A lower bound worked in full for Si₃⁻ with Si1–Si2–Si3 at 135°, (3e, 4o)

The model geometry is C2v, with these bond lengths in Å: Si1–Si2, Si2–Si3 2.19. Angle: Si1–Si2–Si3 108°. From there the angle Si1–Si2–Si3 is set to 135°. H is the Coulomb Hamiltonian of 3 electrons in the 4 natural orbitals of a ²A₂ CASSCF/cc-pVDZ solution, with 20 inner orbitals (10 a₁, 1 a₂, 2 b₁, 7 b₂) kept full.

Orbitals (C2v labels; main atomic weights; outer means beyond the valence shells):
1 (b₁): π(Si–Si); Si1/Si3 3p 51%, Si2 3p 48%
2 (a₂): nonbonding π; Si1/Si3 3p 98%
3 (b₁): π*(Si–Si); Si2 3p 51%, Si1/Si3 3p 48%
4 (a₁): outer

With E_pq = Σ_σ a†_pσ a_qσ, and leaving out the constant energy of the nuclei and inner orbitals, H = Σ h_pq E_pq + ½ Σ (pq|rs)(E_pq E_rs − δ_qr E_ps). The integrals below, rounded to whole millihartrees (mEh), define this finite model, whose lower bounds say nothing about the continuum. Those not related to them by permutation symmetry are zero.
h₁₁ = −544, h₂₂ = −440, h₃₃ = −351, h₄₄ = −143, h₁₃ = 37
(11|11) = 256, (22|22) = 237, (33|33) = 251, (44|44) = 308, (11|22) = 225, (11|33) = 247, (11|44) = 271, (22|33) = 223, (22|44) = 218, (33|44) = 262
(12|12) = 67, (13|13) = 50, (14|14) = 46, (23|23) = 55, (24|24) = 9, (34|34) = 32
(11|13) = −29, (12|23) = 55, (13|22) = 16, (13|33) = −27, (13|44) = −53, (14|34) = −30

Enclose its lowest doublet energy E by a trial state and a certificate short enough to check.

Energy bounds are rounded outwards (lower ones down, upper ones up), and floors on eigenvalues and the certificate's constant are rounded down. Gaps come from the printed energies.

The determinant Φ with occupations |2100⟩ has E₀ = 2h₁₁ + h₂₂ + (11|11) + 2(11|22) − (12|12) = −889. These orthogonal functions have its spin:
E₂₁E₃₂Φ, with squared norm 2 and coupling to Φ −h₁₃ − (11|13) + 2(12|23) − (13|22) = 86
E₃₁²Φ/2, with coupling to Φ (13|13) = 50, lies −2h₁₁ + 2h₃₃ − (11|11) + (33|33) − 2(11|22) + 2(22|33) + (12|12) − (23|23) = 389 above it
E₄₁²Φ/2, with coupling to Φ (14|14) = 46
On Φ and these, H − E₀ has the lower triangle [0; 86, 527; 50, −81, 389; 46, 30, 32, 898]. The coefficients 1, −0.17, −0.15, −0.04 give E ≤ −889 − 25.8394/1.0819 ≤ −912.88. Full CI, which is numerically exact, gives E ≤ −917.299, so the correlation energy E₀ − E is 28.299 mEh.

On 3 electrons, H is a sum over pairs of K = (h + h′)/2 + v, where h and h′ act on the pair's two electrons and v is their repulsion. A doublet has on average 1.5 singlet and 1.5 triplet pairs. Each costs at least K's lowest eigenvalue for its spin (the D condition). The normalized pair 11 has 2×(−544)/2 + 256 = −288.0, and 12 has (−544 − 440)/2 + 225 ± 67. Here are K's blocks, as rounded lower triangles, each with a floor on its eigenvalues that was proved by exact elimination.
Singlet 11, 13, 22, 33, 44: [−288.0; −14.8, −150.5; 67.0, 77.8, −203.0; 50.0, −12.0, 55.0, −100.0; 46.0, −42.4, 9.0, 32.0, 165.0] ≥ −341.0
Singlet 12, 23: [−200.0; 89.5, −117.5] ≥ −257.3
Singlet 14, 34: [−26.5; −64.5, 47.0] ≥ −64.0
Singlet 24: −64.5
Triplet 12, 23: [−334.0; 20.5, −227.5] ≥ −337.9
Triplet 13: −250.5
Triplet 14, 34: [−118.5; −4.5, −17.0] ≥ −118.7
Triplet 24: −82.5
So E ≥ −1.5×341.0 − 1.5×337.9 ≥ −1018.4, a gap of 357% of the correlation energy.

Holes give the Q condition. The full shell has the Fock elements F₁₁ = −544 + 256 + 2×225 − 67 + 2×247 − 50 + 2×271 − 46 = 1035, F₂₂ = −440 + 237 + 2×225 − 67 + 2×223 − 55 + 2×218 − 9 = 998, F₃₃ = −351 + 251 + 2×247 − 50 + 2×223 − 55 + 2×262 − 32 = 1227, F₄₄ = −143 + 308 + 2×271 − 46 + 2×218 − 9 + 2×262 − 32 = 1580 and F₁₃ = −118, and the energy tr(h + F) = 3362. Its 5 holes have −F for h and the same repulsion, and form 4 singlet and 6 triplet pairs.
Singlet 11, 13, 22, 33, 44: [−261.5; 0.7, −268.5; 67.0, 77.8, −262.0; 50.0, 3.5, 55.0, −362.5; 46.0, −42.4, 9.0, 32.0, −482.0] ≥ −502.7
Singlet 12, 23: [−216.3; 100.5, −278.3] ≥ −352.5
Singlet 14, 34: [−336.8; −53.5, −407.8] ≥ −436.6
Singlet 24: −417.5
Triplet 12, 23: [−350.3; 9.5, −388.3] ≥ −390.6
Triplet 13: −368.5
Triplet 14, 34: [−428.8; 6.5, −471.8] ≥ −472.8
Triplet 24: −435.5
So E ≥ 3362 − 4×502.7 − 6×472.8 = −1485.6, a gap of 2008%.

Subtracting squares first does better. Let γ_pq = ⟨E_pq⟩ and Γ_pq,rs = Σ_στ ⟨a†_pσ a†_qτ a_sτ a_rσ⟩ = Γ_qp,sr = Γ_rs,pq in a real state, so that ⟨H⟩ = Σ h_pq γ_pq + ½ Σ (pr|qs) Γ_pq,rs. ‖B‖² is ⟨B†B⟩ summed over any spin components, P†_pq = a†_p↑a†_q↓ + a†_q↑a†_p↓ (one term if p = q), and σ_pq = a†_p σ a_q with Pauli's matrices.
s₁ = ‖P†₁₂ + 0.31P†₂₃‖² = 2.1922 − γ₁₁ − 1.0961γ₂₂ − 0.0961γ₃₃ − 0.62γ₁₃ + Γ₁₂,₁₂ + Γ₁₂,₂₁ + 0.0961Γ₂₃,₂₃ + 0.0961Γ₂₃,₃₂ + 0.62Γ₁₂,₂₃ + 0.62Γ₁₂,₃₂
s₂ = ‖P†₁₁ + 0.38P†₂₂ + 0.2P†₃₃ + 0.05P†₄₄‖² = 1.1869 − γ₁₁ − 0.1444γ₂₂ − 0.04γ₃₃ − 0.0025γ₄₄ + 0.5Γ₁₁,₁₁ + 0.0722Γ₂₂,₂₂ + 0.02Γ₃₃,₃₃ + 0.00125Γ₄₄,₄₄ + 0.38Γ₁₁,₂₂ + 0.2Γ₁₁,₃₃ + 0.05Γ₁₁,₄₄ + 0.076Γ₂₂,₃₃ + 0.019Γ₂₂,₄₄ + 0.01Γ₃₃,₄₄
s₃ = ‖E₂₃ + 0.32E₂₁‖² = 0.1024γ₁₁ + γ₃₃ + 0.64γ₁₃ + 0.1024Γ₁₂,₂₁ + Γ₂₃,₃₂ + 0.64Γ₁₂,₂₃
s₄ = ‖σ₄₄‖² = 3γ₄₄ − 3Γ₄₄,₄₄
s₅ = ‖P†₂₂ − 0.36P†₁₁ − 0.07P†₃₃ − 0.02P†₄₄‖² = 1.1349 − 0.1296γ₁₁ − γ₂₂ − 0.0049γ₃₃ − 0.0004γ₄₄ + 0.0648Γ₁₁,₁₁ + 0.5Γ₂₂,₂₂ + 0.00245Γ₃₃,₃₃ + 0.0002Γ₄₄,₄₄ − 0.36Γ₁₁,₂₂ + 0.0252Γ₁₁,₃₃ + 0.0072Γ₁₁,₄₄ − 0.07Γ₂₂,₃₃ − 0.02Γ₂₂,₄₄ + 0.0014Γ₃₃,₄₄

In ⟨H⟩ − 94.3s₁ − 166.2s₂ − 36.9s₃ − 65.6s₄ − 11s₅, these coefficients change:
constant: −2.1922×94.3 − 1.1869×166.2 − 1.1349×11 ≥ −416.48
γ₁₁: −544 + 94.3 + 166.2 − 0.1024×36.9 + 0.1296×11 ≈ −285.85
γ₂₂: −440 + 1.0961×94.3 + 0.1444×166.2 + 11 ≈ −301.64
γ₃₃: −351 + 0.0961×94.3 + 0.04×166.2 − 36.9 + 0.0049×11 ≈ −372.14
γ₄₄: −143 + 0.0025×166.2 − 3×65.6 + 0.0004×11 ≈ −339.38
γ₁₃: 74 + 0.62×94.3 − 0.64×36.9 = 108.85
Γ₁₁,₁₁: 128 − 0.5×166.2 − 0.0648×11 ≈ 44.19
Γ₁₂,₁₂: 225 − 94.3 = 130.7
Γ₁₂,₂₁: 67 − 94.3 − 0.1024×36.9 ≈ −31.08
Γ₂₂,₂₂: 118.5 − 0.0722×166.2 − 0.5×11 ≈ 101
Γ₂₃,₂₃: 223 − 0.0961×94.3 ≈ 213.94
Γ₂₃,₃₂: 55 − 0.0961×94.3 − 36.9 ≈ 9.04
Γ₃₃,₃₃: 125.5 − 0.02×166.2 − 0.00245×11 ≈ 122.15
Γ₄₄,₄₄: 154 − 0.00125×166.2 + 3×65.6 − 0.0002×11 ≈ 350.59
Γ₁₁,₂₂: 67 − 0.38×166.2 + 0.36×11 ≈ 7.8
Γ₁₁,₃₃: 50 − 0.2×166.2 − 0.0252×11 ≈ 16.48
Γ₁₁,₄₄: 46 − 0.05×166.2 − 0.0072×11 ≈ 37.61
Γ₁₂,₂₃: 110 − 0.62×94.3 − 0.64×36.9 ≈ 27.92
Γ₁₂,₃₂: 32 − 0.62×94.3 ≈ −26.47
Γ₂₂,₃₃: 55 − 0.076×166.2 + 0.07×11 ≈ 43.14
Γ₂₂,₄₄: 9 − 0.019×166.2 + 0.02×11 ≈ 6.06
Γ₃₃,₄₄: 32 − 0.01×166.2 − 0.0014×11 ≈ 30.32
Sharing each, unrounded, among its equal moments gives new integrals, and a new K.
Singlet 11, 13, 22, 33, 44: [−197.48; −2.53, −31.99; 7.80, 77.78, −99.64; 16.48, 0.30, 43.14, −127.84; 37.61, −42.43, 6.06, 30.32, 361.80] ≥ −202.86
Singlet 12, 23: [−194.12; 27.94, −113.91] ≥ −202.90
Singlet 14, 34: [4.38; −55.79, −61.76] ≥ −93.55
Singlet 24: at least −93.51
Triplet 12, 23: [−131.97; −0.02, −131.99] ≥ −132.01
Triplet 13: at least −132.00
Triplet 14, 34: [−87.62; 4.21, −125.76] ≥ −126.22
Triplet 24: at least −111.51
So E ≥ −416.48 − 1.5×202.90 − 1.5×132.01 ≥ −918.85, a gap of 5.5%, and with the short trial state −918.85 ≤ E ≤ −912.88.

What each square buys, with the weights optimized afresh each time:
square | E ≥ with those up to it | E ≥ with all but it
s₁ | −955.9 | −1002.3
s₂ | −928.0 | −955.5
s₃ | −920.4 | −927.0
s₄ | −919.5 | −919.7
s₅ | −918.7 | −919.5

A semidefinite program over all squares of aa, a†a† and a†a (DQG) certifies −918.400 (a gap of 3.9%, in 0.03 s). Adding T1 and T2′, the sums of two squares of cubic operators whose three-electron terms cancel, gives −917.300 (exact but for rounding).